Glauber dynamics of the hard-core gas on the martini lattice

Every site of the martini lattice, a honeycomb with every second site replaced by a triangle (each triangle site has 2 triangle bonds and 1 linking bond; each lone site has 3 linking bonds) has a particle (●) or none (○). A configuration's weight has a factor 0 per bond with both ends occupied, 1/8 per particle on triangle sites and 3 per particle on lone sites. At rate 1 each site is redrawn given the rest. Bound the generator's least nonzero decay rate Δ, for all large periodic systems whose sides are multiples of 6 cells.

All bounds and ranges are rounded outwards (lower limits down, upper ones up). The percentage width comes from the printed bounds.

Dobrushin's bound. A one-site difference between two coupled copies heals at rate 1. It spreads to a neighbour no faster than its influence, the total variation by which it changes that neighbour's law. So Δ ≥ 1 − Σ influence. Throughout, outside neighbours are treated as independent, even if shared or adjacent, which only adds cases. A site's law, as one neighbour (the partner) changes, with one row for each value of its odds:
other neighbours | odds ●:○ without the partner | P(●) if the partner is ●, ○ | influence
triangle site, triangle bond:
triangle ●, linking ● | 0:1 | 0, 0 | 0
triangle ○, linking ○ | 1:8 | 0, 1/9 | 1/9
triangle site, linking bond:
triangle ●● | 0:1 | 0, 0 | 0
triangle ○○ | 1:8 | 0, 1/9 | 1/9
lone site, linking bond:
linking ●● | 0:1 | 0, 0 | 0
linking ○○ | 3:1 | 0, 3/4 | 3/4
Here weighting triangle and lone sites 9:5 multiplies each term by the neighbour's weight over the site's, and 1 − max(2·1/9 + (5/9)·3/4, (27/5)·1/9) gives Δ ≥ 13/36.

Pairs. Minus the generator is a sum H of projectors hₓ = 1 − (conditional average over site x), which commute unless adjacent, so H² ≥ H + Σ{h,h′} over bonds. Also {h,h′} ≥ −c(th + h′/t) for any t > 0, with c the two sites' maximal correlation given the rest. The largest distinct values:
bond | their odds without each other | joint weights | c²
triangle | 1:8, 1:8 | [[0,1], [1,8]] | 1²/(1·9·1·9) = 1/81
linking | 1:8, 3:1 | [[0,1], [24,8]] | 24²/(1·32·24·9) = 1/12
So c ≤ 1/9 on triangle bonds and 0.2887 on linking bonds. Then weighting triangle and lone sites 5:7 multiplies each term by the neighbour's weight over the site's, and 1 − max(2·1/9 + (7/5)·0.2887, (15/7)·0.2887) gives Δ ≥ 0.373.

Clusters. A semidefinite program shares the products in H² among the bonds and the connected sets of k sites, so that each set's Σb{h,h′} + Σah is ≥ 0 for every boundary. Then Δ ≥ 1 − Σa, summed over the sets that contain a site.
k | shapes | boundary cases | Δ ≥ (each a constant) | Δ ≥ (each a depends on the neighbours) | unknowns in the latter | seconds
2 | 2 | 5 | 0.376 | 0.376 | 3 | 0.01
3 | 3 | 20 | 0.467 | 0.467 | 15 | 0.02
4 | 4 | 39 | 0.503 | 0.503 | 30 | 0.06
5 | 5 | 85 | 0.515 | 0.515 | 58 | 0.2
Without the positive products of non-neighbours, k = 5 gives 0.459.

Upper bound. Δ ≤ ⟨H²⟩/⟨H⟩ for any test function. Take Σεₓuₓ, with u = 1, 0 on ●, ○ and ε having phases in multiples of π/3 whose differences have mean cosine −1/2 on triangle bonds and −1 on linking bonds (averaging over the pattern's symmetric images gives every such bond that mean), of size 3:2 on triangle and lone sites. With dₓ = hₓuₓ, the ratio is 1 + 2Σ_bonds Re(ε*ε′)⟨dd′⟩/Σ_sites |ε|²⟨d²⟩. Each average lies between its extremes over all boundary conditions of a surrounding patch:
patch | ⟨d²⟩ triangle | ⟨d²⟩ lone | ⟨dd′⟩ triangle | ⟨dd′⟩ linking | Δ ≤
6 sites (0.01 s) | 0.0216 to 0.0961 | 0.169 to 0.183 | 0.00064 to 0.00988 | 0.0151 to 0.0203 | 0.832
10 sites (0.02 s) | 0.0232 to 0.03 | 0.169 to 0.174 | 0.000649 to 0.000984 | 0.0151 to 0.0186 | 0.628
14 sites (0.04 s) | 0.0266 to 0.03 | 0.17 to 0.174 | 0.000744 to 0.000984 | 0.0162 to 0.0181 | 0.600
20 sites (1 s) | 0.0287 to 0.0299 | 0.17 to 0.173 | 0.000919 to 0.000984 | 0.0176 to 0.0181 | 0.561
Per cell, the last is 1 + (−27·0.000919 − 36·0.0176)/(27·0.0299 + 4·0.173). So 0.515 ≤ Δ ≤ 0.561, a width of 8.2% of the upper bound.